The best shape of cluster for the site-dependent Hubbard model on the honeycomb lattice at n = 1

Spin-½ electrons move on an infinite two-dimensional lattice with sites A and B in each cell. Each cell's bonds, with the far end's cell offset in brackets, are A–B, B–A(1,0), B–A(0,1). Each site has three bonds.

  H = −Σ_bonds t T_ij + Σ_sites (U/2) q_i²,

with T_ij = Σ_σ (c†_iσ c_jσ + h.c.) and q_i = n_i − 1. Here t = 1; U = −2 on A; U = 2 on B. There is n = 1 electron per site, and e is the ground-state energy per site.

Which of these clusters of six sites gives the highest lower bound on e? Sites are named by position, so B10 is site B of cell (1,0).
  (a) A00 B00 A01 B01 B10 A11
  (b) B01 A02 B02 B10 A11 B11
  (c) A00 B00 A01 B01 A10 A11
  (d) A00 B00 A01 B01 A10 B10
  (e) A01 B01 A02 B10 A11 B11
  (f) A01 B01 A10 B10 A11 B11
  (g) B00 A01 B01 A10 B10 A11

Bounds are rounded outwards (lower ones down, upper ones up). Gaps come from the printed numbers.

Averaging a ground state over the lattice's symmetries keeps its energy and gives equivalent terms equal means. So if a cluster operator h has the same total coefficient, for each type of term, as one cell of H, then 2e = ⟨h⟩, which is at least the lowest level λ of h over all sectors of particle number and Sᶻ. Particle–hole symmetry makes a chemical potential unnecessary. A cluster's means refer to the lowest state of h, or to a mixture if there are several. A cell has three bonds, so with the sites numbered as listed, equal weights are:
cluster | bonds | shape | weight of a bond | of a site (A, B)
(a) | 12 23 34 46 56 | path | 3/5 | 1/3, 1/3
(b) | 12 15 23 45 56 | tree | 3/5 | 1/2, 1/4
(c) | 12 23 25 34 46 | tree | 3/5 | 1/4, 1/2
(d) | 12 23 25 34 56 | tree | 3/5 | 1/3, 1/3
(e) | 12 23 25 45 56 | tree | 3/5 | 1/3, 1/3
(f) | 12 25 34 45 56 | tree | 3/5 | 1/3, 1/3
(g) | 12 14 23 36 45 56 | 6-ring | 1/2 | 1/3, 1/3

Upper bounds come from trial states. Uncorrelated sites, filled at random so as to minimize just the on-site terms, have energy −0.5. A Hartree–Fock state with no appreciable local spins and about equal densities on equivalent sites gives e ≤ −1.5744. Separate strips holding 11/12 of the bonds, in matrix-product states of bond dimension 50, give e ≤ −1.3796. A gap is the distance from a lower bound to −1.5744, relative to the energy −0.5 + 1.5744 = 1.0744 gained over the uncorrelated sites.

N lists the particle numbers in one optimal mixture, with uncertified probabilities.
cluster | equal weights | optimized weights | gap | N | seconds
(a) | −2.1115 | −2.0221 | 42% | 6 | 0.5
(b) | −1.9320 | −1.8214 | 23% | 6 | 0.5
(c) | −1.9320 | −1.8214 | 23% | 4 (0.465), 6 (0.070), 8 (0.465) | 0.3
(d) | −2.0825 | −1.8099 | 22% | 5 (0.38), 6 (0.24), 7 (0.38) | 0.3
(e) | −1.9082 | −1.7840 | 20% | 5 (0.484), 6 (0.024), 7 (0.484), others (0.008) | 0.4
(f) | −2.0825 | −1.8099 | 22% | 5 (0.38), 6 (0.24), 7 (0.38) | 0.4
(g) | −2.0205 | −2.0205 | 42% | 6 | 0.1

Cluster (e) is best either way. More bonds do not settle it: (g) has 6, against 5 in (e).

The weights of (a) round to
  h = −0.26 T_12 − 0.75 T_23 − 0.99 T_34 − 0.75 T_46 − 0.25 T_56 − 0.14 q_1² − 0.54 q_3² − 0.32 q_6² + 0.32 q_2² + 0.54 q_4² + 0.14 q_5².
With 0, 1, 2, … electrons the lowest levels are about 0.00, −1.49, −2.86, −3.40, −3.87, −3.995, −4.044, −3.995, −3.87, −3.40, −2.86, −1.49, 0.00. The proved minimum gives e ≥ −4.0442/2 = −2.0221.

The weights of (d) round to
  h = −0.86 T_12 − 1.94(T_23 + T_25)/2 − 0.2(T_34 + T_56)/2 − 0.14 q_1² − 0.86(q_3² + q_5²)/2 + 0.84 q_2² + 0.16(q_4² + q_6²)/2.
The levels are about 0.00, −1.97, −3.41, −3.52, −3.617, −3.620, −3.619, −3.620, −3.617, −3.52, −3.41, −1.97, 0.00. The proved minimum gives e ≥ −3.6199/2 ≥ −1.8100. A separate certificate, not shown, has less rounded coefficients, and its own minimum over all particle numbers gives −1.8099.

For (e), h is the sum over rows of the coefficient times the average of the operators.
operators | equal share | mean at equal shares (uncertified) | optimized coefficient, rounded
T_ij, total −3:
  T_12, T_23 | 2/5 | 1.31 | −0.98
  T_25 | 1/5 | 0.69 | −1.05
  T_45, T_56 | 2/5 | 1.31 | −0.97
q_i² on A, total −1:
  q_1², q_3² | 2/3 | 0.68 | 0
  q_5² | 1/3 | 0.52 | −1
q_i² on B, total 1:
  q_2² | 1/3 | 0.48 | 1
  q_4², q_6² | 2/3 | 0.32 | 0
The levels are about 0.00, −1.73, −2.88, −3.23, −3.568, −3.568, −3.568, −3.568, −3.568, −3.23, −2.88, −1.73, 0.00. The proved minimum gives e ≥ −3.5680/2 = −1.7840. Equal weights let ⟨T_45⟩ exceed ⟨T_25⟩ by 0.62, and the optimum brings both to about 1.12.

The gap 0.2096 of (e) splits among the terms of H by the difference of their uncertified means:
term | coefficient per site | mean in the bound | in the best trial state | part of the gap
T_ij | −1.5 | 1.1208 | 1.0497 | 0.1067
q_i² on A | −0.5 | 0.6028 | 0.5000 | 0.0514
q_i² on B | 0.5 | 0.3972 | 0.5000 | 0.0514
These approximate parts add up to 0.2095.

Two shapes can share H, each adding its own λ. Pairing (e) with (a), (b), (c), (d), (f) or (g) gains nothing at this precision.

Result: −1.7840 ≤ e ≤ −1.5744, a gap of 20%. The lower bound comes from cluster (e), as worked above.

With U tripled, the optimized bounds become (a) −2.2339, (b) −2.1401, (c) −2.1401, (d) −2.1160, (e) −2.1012, (f) −2.1160 and (g) −2.2229, so the lead is unchanged.